Delsarte–Yudin and Cohn–Woo three-point bounds for 22 axes on ℝP⁶ with the Gaussian core exp(−3r²)

N = 22 undirected axes in ℝ⁷ act as classical particles. Two at an angle θ have the distance r = sin θ. The energy E sums exp(−3r²) over all 231 pairs, and E₀ is its minimum.

Bounds are rounded outwards (lower ones down, upper ones up). The percentages that pairs and triples leave or close come from the printed bounds.

With t = cos²θ, a pair has f(t) = exp(3t − 3). The zonal polynomials of ℝP⁶ are P₁ = (7t − 1)/6, P₂ = (33t² − 18t + 1)/16, P₃ = (143t³ − 143t² + 33t − 1)/32, P₄ = (4199t⁴ − 6188t³ + 2730t² − 364t + 7)/384, … By the addition theorem, each structure factor S_k = 1 + (1/11) Σ_pairs P_k(t) is a sum of squares. For h = Σ c_k P_k,
E = 242 c₀ − 11 h(1) + Σ_pairs (f − h) + 11 Σ_(k≥1) c_k S_k,
so E₀ ≥ 242 c₀ − 11 h(1) if h ≤ f and c₁, c₂, … ≥ 0.

Where should h touch f? The uniform moments are ⟨t^j⟩ = 1/7, 1/21, … If S₁ to S_m vanished, a particle's 21 partners would have Σ t^j = 22⟨t^j⟩ − 1 = 15/7, 1/21, … up to j = m. Rule m, the Gauss or Radau quadrature for these sums, puts w partners at each root t of a polynomial. As f's derivatives are nonnegative, its Hermite interpolant there is an h ≤ f. Each has c_k ≥ 0, and proves E₀ ≥ 11 Σ w f. The last column is the rule's own 1 + Σ w P_(m+1)(t), which no real configuration can make negative. All entries are calculated from the unrounded t and w.
m | polynomial | t (w) | f(t) | lower bound | S_(m+1)
1 | 49t − 5 | 0.102 (21) | 0.06762 | 15.6198 | 0.35
At m = 2 the rule needs w = −75 at t = 0. Rule 1 has S₃ = 1.7, S₄ = 0.57, S₅ = 1.2, S₆ = 0.99, S₇ = 0.92, and nothing negative up to k = 12, so by duality those degrees add nothing.

The tangent at t = 0.1 is, to 6 decimals,
h = 0.067206 + 0.201617(t − 0.1)
= 0.047044 + 0.201617t
= 0.075846 + 0.172814 P₁.
Here f − h = (t − 0.1)² f⁽²⁾(ξ)/2 ≥ 0, h(1) = 0.24866 and E₀ ≥ 15.619.

Rule 1 needs equiangular axes with Σ_z (x·z)(z·y) = (22/7) x·y. Among the 20 triangles on a pair, positive minus negative products of cosines would number (8/7)/√t = 3.5777, so 11.7889 would be positive, which isn't an integer. About one particle, each of its partners would see others at azimuthal cosines 0.242 (×11.789), −0.469 (×8.211), so (from the unrounded values) their structure factors on S⁵ would start 0, 0, 0.51, 0.29, 1.91, 1.59.

For three distinct particles x, y, z let u = x·y, v = x·z, p = y·z − uv and q = (1 − u²)(1 − v²). The zonal polynomials of the azimuths about x become Q₀ = 1, Q₁ = p, Q₂ = (6p² − q)/5, Q₃ = (8p³ − 3pq)/5, Q₄ = (80p⁴ − 48p²q + 3q²)/35, Q₅ = (24p⁵ − 20p³q + 3pq²)/7, … Averaged over triples, for i, j of the parity of k, M_k[i, j] = 20⟨u^i v^j Q_k⟩ + ⟨u^(i+j) (1 − u²)^k⟩ is positive semidefinite, by the same addition theorem, and the Gram determinant requires q ≥ p². A semidefinite program adds this up to total degree D, and interval arithmetic verifies its bound (D = 20 lost precision and is left out).
D | moments | nearest shells t (w) with w > 0.06, uncertified | lower bound | seconds
8 | 14 | 0.1 (21) | no gain | 0.2
12 | 33 | 0.1 (21) | no gain | 0.6
16 | 63 | 0.1 (21) | no gain | 2.2

The best of 1000 numerical descents has, numerically, 2 kinds of site (21 + 1). Its pairs lie at t = 0.079 (×105), 0.085 (×21), 0.129 (×105), where f = 0.06313, 0.06420, 0.07334 (at the unrounded t). Its verified energy gives 15.6198 ≤ E₀ ≤ 15.6778. Random positions average 20.703, so the correlation energy (the amount that the upper bound saves) is 5.025. Pairs alone leave 1.2% of the correlation energy. Triples close 0% of that at D = 8, 0% at D = 12 and 0% at D = 16, leaving 1.2%.